Sharing the kinetic energy among the terms of the potential r^(3/2) + r² in two dimensions

In the continuum in two dimensions, H = −∇² + V(r) (ħ = 1, mass ½), with V(r) = r^(3/2) + r². Bound the lowest level E for |m| = 1, |m| = 2 and |m| = 4 by splitting H into two one-term problems. Errors, in brackets, are relative to the kinetic energy.

Bounds are rounded outwards (lower ones down, upper ones up), and the scaled levels ε are rounded down. Errors come from the printed numbers.

Give each term a share x of T = −∇². The lowest level of a sum is at least the sum of the lowest levels, which by scaling are x^(3/7) ε for r^(3/2) and √x ε for r². Each ε is the level for coefficients of unit size. It depends on λ, where the centrifugal term is (λ² − ¼)/r². For r², ε = 2 + 2λ. Validated node counts bound ε from below in the other cases. The best shares make ⟨T⟩ equal in the pieces' own ground states. Next, λ²/r² can have its own shares y, so that a piece's kinetic part is proportional to x(−d²/dr² − 1/(4r²)) + yλ²/r², and its own λ is λ√(y/x). The best y make the pieces agree on ⟨1/r²⟩ too. Moments are uncertified, as is a piece's slack, which is its energy in the true state minus its lowest level. Errors are measured from the middle of the true level's interval.

For |m| = 1, λ = 1, and the true level has 5.458438 < E < 5.458439, ⟨T⟩ ≈ 2.56 and ⟨1/r²⟩ ≈ 1.30. With ε = 3.49335 and 4, equal shares give 2.5955 + 2.8284, or E ≥ 5.423 (1.4%), and ⟨T⟩ ≈ 2.22 and 2.83. Shares 0.391 and 0.609 give 2.335935 + 3.121538, or E ≥ 5.45747 (0.038%), with ⟨T⟩ ≈ 2.56 and 2.56, and ⟨1/r²⟩ ≈ 1.32 and 1.28. With both kinds of share:
term | x | y | own λ | ε | level | ⟨1/r²⟩
r^(3/2) | 0.38 | 0.404 | 1.0311 | 3.54118 | 2.339135 | 1.30
r² | 0.62 | 0.596 | 0.98045 | 3.9609 | 3.118816 | 1.30
This sums to E ≥ 5.45795 (0.019%), so y removes 50% of the error. The radial function r exp(−½(r/b)²) has ⟨H⟩ ≈ 2/b² + 1.60835942b^(3/2) + 2b². At b = 0.883 that is 2.5651253 + 1.3345172 + 1.5593780, so E ≤ 5.45903 (0.023%).

For |m| = 2, λ = 2, and the true level has 8.019943 < E < 8.019944, ⟨T⟩ ≈ 3.78 and ⟨1/r²⟩ ≈ 0.634. With ε = 4.98674 and 6, equal shares give 3.7051 + 4.2426, or E ≥ 7.947 (1.9%), and ⟨T⟩ ≈ 3.18 and 4.24. Shares 0.369 and 0.631 give 3.25279 + 4.76613, or E ≥ 8.0189 (0.028%), with ⟨T⟩ ≈ 3.78 and 3.78, and ⟨1/r²⟩ ≈ 0.642 and 0.629. With both kinds of share:
term | x | y | own λ | ε | level | ⟨1/r²⟩
r^(3/2) | 0.35 | 0.378 | 2.0785 | 5.10055 | 3.252502 | 0.635
r² | 0.65 | 0.622 | 1.9564 | 5.91289 | 4.767124 | 0.634
This sums to E ≥ 8.01962 (0.0086%), so y removes 69% of the error. The radial function r² exp(−½(r/b)²) has ⟨H⟩ ≈ 3/b² + 2.211494b^(3/2) + 3b². At b = 0.891 that is 3.778904 + 1.859955 + 2.381643, so E ≤ 8.02051 (0.015%).

For |m| = 4, λ = 4, and the true level has 13.025123 < E < 13.025124, ⟨T⟩ ≈ 6.16 and ⟨1/r²⟩ ≈ 0.309. With ε = 7.78024 and 10, equal shares give 5.781 + 7.071, or E ≥ 12.85 (2.8%), and ⟨T⟩ ≈ 4.95 and 7.07. Shares 0.341 and 0.659 give 4.90620 + 8.11788, or E ≥ 13.0240 (0.018%), with ⟨T⟩ ≈ 6.17 and 6.16, and ⟨1/r²⟩ ≈ 0.312 and 0.308. With both kinds of share:
term | x | y | own λ | ε | level | ⟨1/r²⟩
r^(3/2) | 0.32 | 0.347 | 4.1653 | 8.00296 | 4.911024 | 0.309
r² | 0.68 | 0.653 | 3.9198 | 9.83956 | 8.113909 | 0.309
This sums to E ≥ 13.02493 (0.0031%), so y removes 83% of the error. The radial function r⁴ exp(−½(r/b)²) has ⟨H⟩ ≈ 5/b² + 3.282687b^(3/2) + 5b². At b = 0.901 that is 6.159145 + 2.807480 + 4.059005, so E ≤ 13.02563 (0.0082%).